Density-matrix bounds for ClCS as the C–S bond stretches, (7e, 7o)

The model geometry is Cs, with these bond lengths in Å: C–S 1.57; C–Cl 1.68. Angle: Cl–C–S 135°. From there C–S is set to r = 1.3, 1.57, 1.9, 2.3, 2.7, 3.1 and 3.9 Å, the pieces moving rigidly. At each point H is the Coulomb Hamiltonian of 7 electrons in the 7 natural orbitals of a ²A′ CASSCF/cc-pVDZ solution, with 16 inner orbitals (12 a′, 4 a″) kept full. This finite model is defined by its integrals in double precision, and its lower bounds say nothing about the continuum.

Orbitals at 1.57 Å (Cs labels; main atomic weights):
1 (a′): in-plane π(C–S); S 3p 65%, C 2p 30%
2 (a′): σ(C–S); C 2s 44%, S 3p 40%
3 (a′): σ(C–Cl); Cl 3p 47%, C 2p 38%
4 (a′): in-plane π*(C–S); C 2p 47%, S 3p 29%
5 (a′): σ*(C–Cl); Cl 3p 31%, C 2p 28%, C 2s 22%
6 (a′): σ*(C–S); C 2p 36%, S 3p 34%
7 (a″): π*(C–S); C 2p 60%, S 3p 25%, non-valence 10%

E(r) is H's lowest doublet eigenvalue, in millihartree (mEh) from −894.819 hartree. The correlation energy will mean its depth below Φ, the high-spin determinant of these orbitals with most weight in that state. How do the lower bounds hold up along this path, and what do they prove about its shape?

Energy bounds are rounded outwards (lower ones down, upper ones up). The gaps and percentages that follow come from the printed numbers.

⟨H⟩ is linear in the one- and two-electron density matrices (the moments), so its minimum under conditions that every state obeys is a lower bound, here certified in interval arithmetic. The minimizing moments are called the optimum. With annihilators a, occupations n = a†a and their total N, ⟨B†B⟩ ≥ 0 for any linear combination B of monomials aa (D), a†a† (Q) or a†a (G). For aaa (T1) or a†aa (T2), the three-electron terms cancel in ⟨B†B + BB†⟩ ≥ 0. With S_z = S = 1/2, the sum rules are ⟨X(N↑ − 4)⟩ = ⟨X(N↓ − 3)⟩ = ⟨XS₊⟩ = 0 for X = 1 or a†a.

Full CI gives the trial state Ψ (²A′), which is numerically exact, so the gaps below are the lower bounds' own slack.
r | natural occupations | weight of Φ | correlation energy | E ≤
1.3 Å | 1.99 1.99 1.98 1.00 0.02 0.01 0.01 | 0.97 | 40.2 | 74.513
1.57 Å | 1.98 1.98 1.98 1.00 0.02 0.02 0.01 | 0.97 | 48.5 | −48.476
1.9 Å | 1.98 1.96 1.94 1.01 0.06 0.04 0.03 | 0.93 | 72.7 | −7.939
2.3 Å | 1.98 1.94 1.81 1.01 0.18 0.06 0.03 | 0.86 | 91.5 | 38.274
2.7 Å | 1.98 1.94 1.53 1.00 0.46 0.06 0.03 | 0.69 | 127 | 54.000
3.1 Å | 1.98 1.94 1.29 1.00 0.71 0.05 0.02 | 0.53 | 166 | 57.640
3.9 Å | 1.98 1.94 1.09 1.00 0.91 0.05 0.02 | 0.41 | 218 | 59.273
At 3.1 Å and 3.9 Å, Φ is a poor reference. It may lie well above the Hartree–Fock determinant, which would make the relative gaps there look smaller.

Lower bounds, with each gap as a share of the correlation energy:
r | DQ | DQG | DQG+T1 | DQG+T1+T2
1.3 Å | −37.7 (279%) | 69.46 (13%) | 73.334 (2.9%) | 74.445 (0.17%)
1.57 Å | −209.4 (332%) | −55.08 (14%) | −50.324 (3.8%) | −48.607 (0.27%)
1.9 Å | −342 (460%) | −19.99 (17%) | −12.20 (5.9%) | −8.267 (0.45%)
2.3 Å | −533 (624%) | 24.82 (15%) | 33.19 (5.6%) | 37.933 (0.37%)
2.7 Å | −627 (536%) | 41.30 (10%) | 49.92 (3.2%) | 53.668 (0.26%)
3.1 Å | −677 (443%) | 46.06 (7.0%) | 54.41 (1.9%) | 57.419 (0.13%)
3.9 Å | −746 (369%) | 48.96 (4.7%) | 56.80 (1.1%) | 59.174 (0.045%)
mean seconds | 0.5 | 0.8 | 1.4 | 10

Next is the DQG optimum, uncertified. An eigenvalue is the least value of a condition's mean square over B with coefficients of norm 1 (– if above −10⁻⁵).
r | DQG gap | largest difference from Ψ's occupations | T1 eigenvalue | T2 eigenvalue | gap closed by T1
1.3 Å | 5.053 | 0.0061 | −0.0039 | −0.0075 | 77%
1.57 Å | 6.604 | 0.012 | −0.0054 | −0.011 | 72%
1.9 Å | 12.051 | 0.028 | −0.012 | −0.017 | 65%
2.3 Å | 13.454 | 0.041 | −0.020 | −0.024 | 62%
2.7 Å | 12.70 | 0.037 | −0.028 | −0.035 | 68%
3.1 Å | 11.58 | 0.032 | −0.028 | −0.034 | 72%
3.9 Å | 10.313 | 0.028 | −0.027 | −0.034 | 76%

At 1.57 Å, Ψ has the leading weights |2221000⟩ 0.966, |2201200⟩ 0.0037, |1212010⟩ 0.0028 (digits are occupations of that point's natural orbitals, in order). The DQG optimum violates T1, for example on orbitals 2 [σ(C–S)], 3 [σ(C–Cl)], 5 [σ*(C–Cl)] and 7 [π*(C–S)]. Take B₁ = a₇↓a₅↑a₃↓ and B₂ = a₇↓a₅↑a₂↓ (braces are anticommutators).
rounded mean of | Ψ | DQG
{B₁†, B₁} = n₃↓n₅↑n₇↓ + (1−n₃↓)(1−n₅↑)(1−n₇↓) = 1 − n₃↓ − n₅↑ − n₇↓ + n₃↓n₅↑ + n₃↓n₇↓ + n₅↑n₇↓ | 0.0044 | 0.0037
{B₂†, B₂} = n₂↓n₅↑n₇↓ + (1−n₂↓)(1−n₅↑)(1−n₇↓) | 0.0053 | 0.0015
{B₁†, B₂} = [n₅↑n₇↓ − (1−n₅↑)(1−n₇↓)]a†₃↓a₂↓ = −(1 − n₅↑ − n₇↓)a†₃↓a₂↓ | 0.0024 | 0.0043
In the last column the cross term's size exceeds the Cauchy–Schwarz limit √(0.0037×0.0015) = 0.0024. For B = B₁ − B₂, ⟨B†B + BB†⟩ = 0.0037 + 0.0015 − 2×0.0043 = −0.0034, against 0.0049 in Ψ. Alone, this 2×2 block gives E ≥ −55.05, closing 0.5% of the gap.

That optimum also violates T2, for example on orbitals 1 [in-plane π(C–S)], 4 [in-plane π*(C–S)], 5 [σ*(C–Cl)] and 6 [σ*(C–S)]. Take B₁ = a†₅↑a₅↓a₁↓ and B₂ = a†₆↑a₄↓a₁↓.
rounded mean of | Ψ | DQG
{B₁†, B₁} = n₁↓(1−n₅↑)n₅↓ + (1−n₁↓)n₅↑(1−n₅↓) = n₅↑ − n₁↓n₅↑ + n₁↓n₅↓ − n₅↑n₅↓ | 0.0037 | 0.0013
{B₂†, B₂} = n₁↓n₄↓(1−n₆↑) + (1−n₁↓)(1−n₄↓)n₆↑ | 0.0024 | 0.0007
{B₁†, B₂} = −[n₁↓ + (1−n₁↓)]a†₅↓a†₆↑a₅↑a₄↓ = −a†₅↓a†₆↑a₅↑a₄↓ | −0.0017 | −0.0023
In the last column the cross term's size exceeds the Cauchy–Schwarz limit √(0.0013×0.0007) = 0.0010. For B = B₁ + B₂, ⟨B†B + BB†⟩ = 0.0013 + 0.0007 − 2×0.0023 = −0.0026, against 0.0027 in Ψ. Alone, this 2×2 block gives E ≥ −55.06, closing 0.3% of the gap.

At 2.3 Å, where the DQG gap is largest in mEh, Ψ has the leading weights |2221000⟩ 0.860, |2201200⟩ 0.065, |2021020⟩ 0.015. The DQG optimum violates T1, for example on orbitals 2 [mixed], 3 [σ(C–S)], 5 [σ*(C–S)] and 6 [C 2pπ]. Take B₁ = a₆↓a₅↑a₂↓ and B₂ = a₆↑a₃↓a₂↓.
rounded mean of | Ψ | DQG
{B₁†, B₁} = n₂↓n₅↑n₆↓ + (1−n₂↓)(1−n₅↑)(1−n₆↓) = 1 − n₂↓ − n₅↑ − n₆↓ + n₂↓n₅↑ + n₂↓n₆↓ + n₅↑n₆↓ | 0.004 | 0.006
{B₂†, B₂} = n₂↓n₃↓n₆↑ + (1−n₂↓)(1−n₃↓)(1−n₆↑) | 0.002 | 0.004
{B₁†, B₂} = [n₂↓ + (1−n₂↓)]a†₅↑a†₆↓a₆↑a₃↓ = a†₅↑a†₆↓a₆↑a₃↓ | 0.000 | 0.014
In the last column the cross term's size exceeds the Cauchy–Schwarz limit √(0.006×0.004) = 0.005. For B = B₁ − B₂, ⟨B†B + BB†⟩ = 0.006 + 0.004 − 2×0.014 = −0.018, against 0.006 in Ψ. Alone, this 2×2 block gives E ≥ 24.94, closing 0.9% of the gap.

That optimum also violates T2, for example on orbitals 2 [mixed], 3 [σ(C–S)] and 6 [C 2pπ]. Take B₁ = a†₃↑a₆↑a₂↓ and B₂ = a†₂↑a₆↑a₂↓.
rounded mean of | Ψ | DQG
{B₁†, B₁} = n₂↓(1−n₃↑)n₆↑ + (1−n₂↓)n₃↑(1−n₆↑) = n₃↑ − n₂↓n₃↑ + n₂↓n₆↑ − n₃↑n₆↑ | 0.0078 | 0.0084
{B₂†, B₂} = (1−n₂↑)n₂↓n₆↑ + n₂↑(1−n₂↓)(1−n₆↑) | 0.0114 | 0.0049
{B₁†, B₂} = −[n₂↓n₆↑ − (1−n₂↓)(1−n₆↑)]a†₂↑a₃↑ = (1 − n₂↓ − n₆↑)a†₂↑a₃↑ | 0.0046 | 0.0104
In the last column the cross term's size exceeds the Cauchy–Schwarz limit √(0.0084×0.0049) = 0.0064. For B = B₁ − B₂, ⟨B†B + BB†⟩ = 0.0084 + 0.0049 − 2×0.0104 = −0.0075, against 0.0100 in Ψ. Alone, this 2×2 block gives E ≥ 24.84, closing 0.1% of the gap.

At 3.9 Å, Ψ has the leading weights |2221000⟩ 0.406, |2201200⟩ 0.320, |2211100⟩ 0.234. The DQG optimum violates T1, for example on orbitals 2 [on C], 3 [σ(C–S)], 5 [σ*(C–S)] and 6 [C 2pπ]. Take B₁ = a₆↑a₃↓a₂↑ and B₂ = a₆↓a₅↑a₂↑.
rounded mean of | Ψ | DQG
{B₁†, B₁} = n₂↑n₃↓n₆↑ + (1−n₂↑)(1−n₃↓)(1−n₆↑) = 1 − n₂↑ − n₃↓ − n₆↑ + n₂↑n₃↓ + n₂↑n₆↑ + n₃↓n₆↑ | 0.003 | 0.004
{B₂†, B₂} = n₂↑n₅↑n₆↓ + (1−n₂↑)(1−n₅↑)(1−n₆↓) | 0.002 | 0.003
{B₁†, B₂} = [n₂↑ + (1−n₂↑)]a†₃↓a†₆↑a₆↓a₅↑ = a†₃↓a†₆↑a₆↓a₅↑ | 0.000 | 0.018
In the last column the cross term's size exceeds the Cauchy–Schwarz limit √(0.004×0.003) = 0.003. For B = B₁ − B₂, ⟨B†B + BB†⟩ = 0.004 + 0.003 − 2×0.018 = −0.029, against 0.005 in Ψ. Alone, this 2×2 block, the better of two tried, gives E ≥ 49.27, closing 3.0% of the gap.

One point's lower bound and another's upper bound enclose E(3.9 Å) − E(1.57 Å), which the trial energies put at 107.749.
conditions | at least | at most | width over that
DQG | 48.96 − (−48.476) = 97.436 | 59.273 − (−55.08) = 114.353 | 16%
DQG+T1 | 56.80 − (−48.476) = 105.276 | 59.273 − (−50.324) = 109.597 | 4.0%
DQG+T1+T2 | 59.174 − (−48.476) = 107.65 | 59.273 − (−48.607) = 107.88 | 0.21%
DQG proves that 1.57 Å is the lowest of these points in this orbital space, whereas DQ cannot rule out 1.9 Å, 2.3 Å, 2.7 Å, 3.1 Å or 3.9 Å.